Ground-state bootstrap of two planar rotors with nematic coupling

The angles φⱼ have period 2π, and nⱼ = −i ∂/∂φⱼ has no cut-off. H = n₁² + n₂² + V, with
  V = −6 cos φ₁ − cos φ₂ + 0.5 cos(φ₁ − φ₂) − cos(2φ₁ − 2φ₂).
Bound the ground energy E₀ on both sides.

Bounds, including derived ones, are rounded outwards (lower ones down, upper ones up). Gaps and growth factors come from the printed numbers.

The ground state is invariant under (φ₁, φ₂) → (−φ₁, −φ₂). For an angle θ, write i[H, θ] = 2κm with [θ, m] = i, and V′ = i[m, V]. The stationarity of m sin tθ is the recursion 2κt⟨m cos tθ m⟩ = ⟨V′ sin tθ⟩ − ½κt³⟨cos tθ⟩. For instance, at t = 1:
  θ = 2φ₁ − 2φ₂: κ = 8, m = 0.25n₁ − 0.25n₂, V′ = 1.5 sin φ₁ − 0.25 sin φ₂ − 0.25 sin(φ₁ − φ₂) + sin(2φ₁ − 2φ₂)
    ⟨m cos θ m⟩ = (4 − ⟨cos(φ₁ − φ₂)⟩ + ⟨cos(2φ₁ − φ₂)⟩ + 6⟨cos(φ₁ − 2φ₂)⟩ − 32⟨cos(2φ₁ − 2φ₂)⟩ − 6⟨cos(3φ₁ − 2φ₂)⟩ − ⟨cos(2φ₁ − 3φ₂)⟩ + ⟨cos(3φ₁ − 3φ₂)⟩ − 4⟨cos(4φ₁ − 4φ₂)⟩)/128
  θ = φ₁: κ = 1, m = n₁, V′ = 6 sin φ₁ − 0.5 sin(φ₁ − φ₂) + 2 sin(2φ₁ − 2φ₂)
    ⟨m cos θ m⟩ = 1.5 − 0.25⟨cos φ₁⟩ − 0.125⟨cos φ₂⟩ − 1.5⟨cos 2φ₁⟩ + 0.125⟨cos(2φ₁ − φ₂)⟩ + 0.5⟨cos(φ₁ − 2φ₂)⟩ − 0.5⟨cos(3φ₁ − 2φ₂)⟩
  θ = φ₁ − φ₂: κ = 2, m = 0.5n₁ − 0.5n₂, V′ = 3 sin φ₁ − 0.5 sin φ₂ − 0.5 sin(φ₁ − φ₂) + 2 sin(2φ₁ − 2φ₂)
    ⟨m cos θ m⟩ = (−1 + ⟨cos φ₁⟩ + 6⟨cos φ₂⟩ − 6⟨cos(2φ₁ − φ₂)⟩ − ⟨cos(φ₁ − 2φ₂)⟩ + ⟨cos(2φ₁ − 2φ₂)⟩ − 4⟨cos(3φ₁ − 3φ₂)⟩)/16

For a real periodic F, H is the local energy ε = (H exp F)/exp F plus a positive form in the operators ∂ⱼ − ∂ⱼF. Take
  F = 1.5 cos φ₁ + 0.6 cos φ₂ − 0.1 cos(φ₁ − φ₂) + 0.1 cos(2φ₁ − 2φ₂)
  ∂₁F = −1.5 sin φ₁ + 0.1 sin(φ₁ − φ₂) − 0.2 sin(2φ₁ − 2φ₂)
  ∂₂F = −0.6 sin φ₂ − 0.1 sin(φ₁ − φ₂) + 0.2 sin(2φ₁ − 2φ₂)
  ε = −1.355 − 4.44 cos φ₁ − 0.25 cos φ₂ + 1.125 cos 2φ₁ + 0.34 cos(φ₁ − φ₂) + 0.18 cos 2φ₂ − 0.27 cos(2φ₁ − φ₂) − 0.36 cos(φ₁ − 2φ₂) − 0.19 cos(2φ₁ − 2φ₂) + 0.3 cos(3φ₁ − 2φ₂) + 0.12 cos(2φ₁ − 3φ₂) − 0.04 cos(3φ₁ − 3φ₂) + 0.04 cos(4φ₁ − 4φ₂)
A sum of squares proves ε ≥ −4.95, so E₀ ≥ −4.95. With more harmonics,
  F = 1.97 cos φ₁ + 0.48 cos φ₂ − 0.08 cos 2φ₁ − 0.05 cos(φ₁ − φ₂) + 0.08 cos(φ₁ − 2φ₂) + 0.05 cos(2φ₁ − 2φ₂)
  ε = −2.09695 − 3.7148 cos φ₁ − 0.4095 cos φ₂ + 1.62045 cos 2φ₁ − 0.008 cos(φ₁ + φ₂) + 0.3332 cos(φ₁ − φ₂) − 0.0264 cos 2φ₂ − 0.3152 cos 3φ₁ − 0.1465 cos(2φ₁ − φ₂) + 0.0128 cos(φ₁ + 2φ₂) + 0.179 cos(φ₁ − 2φ₂) + 0.0128 cos 4φ₁ + 0.008 cos(3φ₁ − φ₂) − 0.4399 cos(2φ₁ − 2φ₂) + 0.0768 cos(φ₁ − 3φ₂) + 0.1842 cos(3φ₁ − 2φ₂) + 0.036 cos(2φ₁ − 3φ₂) − 0.016 cos(4φ₁ − 2φ₂) − 0.01 cos(3φ₁ − 3φ₂) + 0.016 cos(2φ₁ − 4φ₂) + 0.024 cos(3φ₁ − 4φ₂) + 0.01 cos(4φ₁ − 4φ₂)
Now ε ≥ −4.79, so E₀ ≥ −4.79.

At level L, an operator O combines products of up to L of V's exponentials, and of up to L − 1 with one nⱼ. Every state has ⟨O†O⟩ ≥ 0, and the ground state is stationary and has ⟨O†[H, O]⟩ ≥ 0 too. The least and greatest ⟨H⟩ that they allow bound E₀, by exactly checked semidefinite duals. The gap is from the lower bound to the best trial energy, relative to the zero-point energy, E₀ − min V ≈ 2.91.

L | operators | lower, from ⟨O†O⟩ alone | lower | upper | gap | seconds
1 | 11 | −4.85 | −4.75 | none | 0.053 | 0.09
2 | 45 | −4.5993 | −4.5961 | −3.78 | 4.1×10⁻⁴ | 0.9
3 | 109 | −4.59537 | −4.594933 | −4.29 | 1.2×10⁻⁵ | 14

Trial states give E₀ ≤ −4.566 (a product state) and E₀ ≤ −4.594897 (all |nⱼ| ≤ 15). With constraints left out at level 2:

restriction | lower | distance from the best trial energy grows by
no exponential multiplies an nⱼ | −4.614 | ×16
only multiples of one term's angle | −4.5976 | ×2.2
no product of two exponentials | −4.6043 | ×7.8
no new operator uses 2φ₁ − 2φ₂ | −4.5988 | ×3.2
no new operator uses φ₁ − φ₂ | −4.5963 | ×1.2

The constraints bound other means too. The last two columns are uncertified.

mean of | certified at level 2, with ⟨H⟩ ≤ the trial energy | an optimum of ⟨O†O⟩ ≥ 0 at level 1 | product state
cos(2φ₁ − 2φ₂) | [0.1848, 0.1884] | 0.34 | 0.13
cos(φ₁ − φ₂) | [0.485, 0.505] | 0.44 | 0.50
cos φ₁ | [0.85629, 0.85722] | 0.86 | 0.86
cos φ₂ | [0.555, 0.577] | 0.50 | 0.58
n₁² | [0.8201, 0.8250] | 0.71 | 0.82
n₁n₂ | [−0.0276, −0.0248] | −0.025 | 0 within 10⁻⁴
n₂² | [0.222, 0.235] | 0.22 | 0.23

The mean of 0.5 cos(φ₁ − φ₂) is provably positive, so that term is frustrated. O = −sin φ₂ − 0.1 sin(φ₁ − φ₂) has zero mean, ⟨O[H, O]⟩ ≤ 0.519 and ⟨O²⟩ ≥ 0.325, so E₁ − E₀ ≤ 1.597 (diagonalization gives 1.093). The harmonic approximation min V + ½Σω, with min V ≈ −7.5 and ω ≈ 2.32, 4.75, gives −3.965, which is provably too high.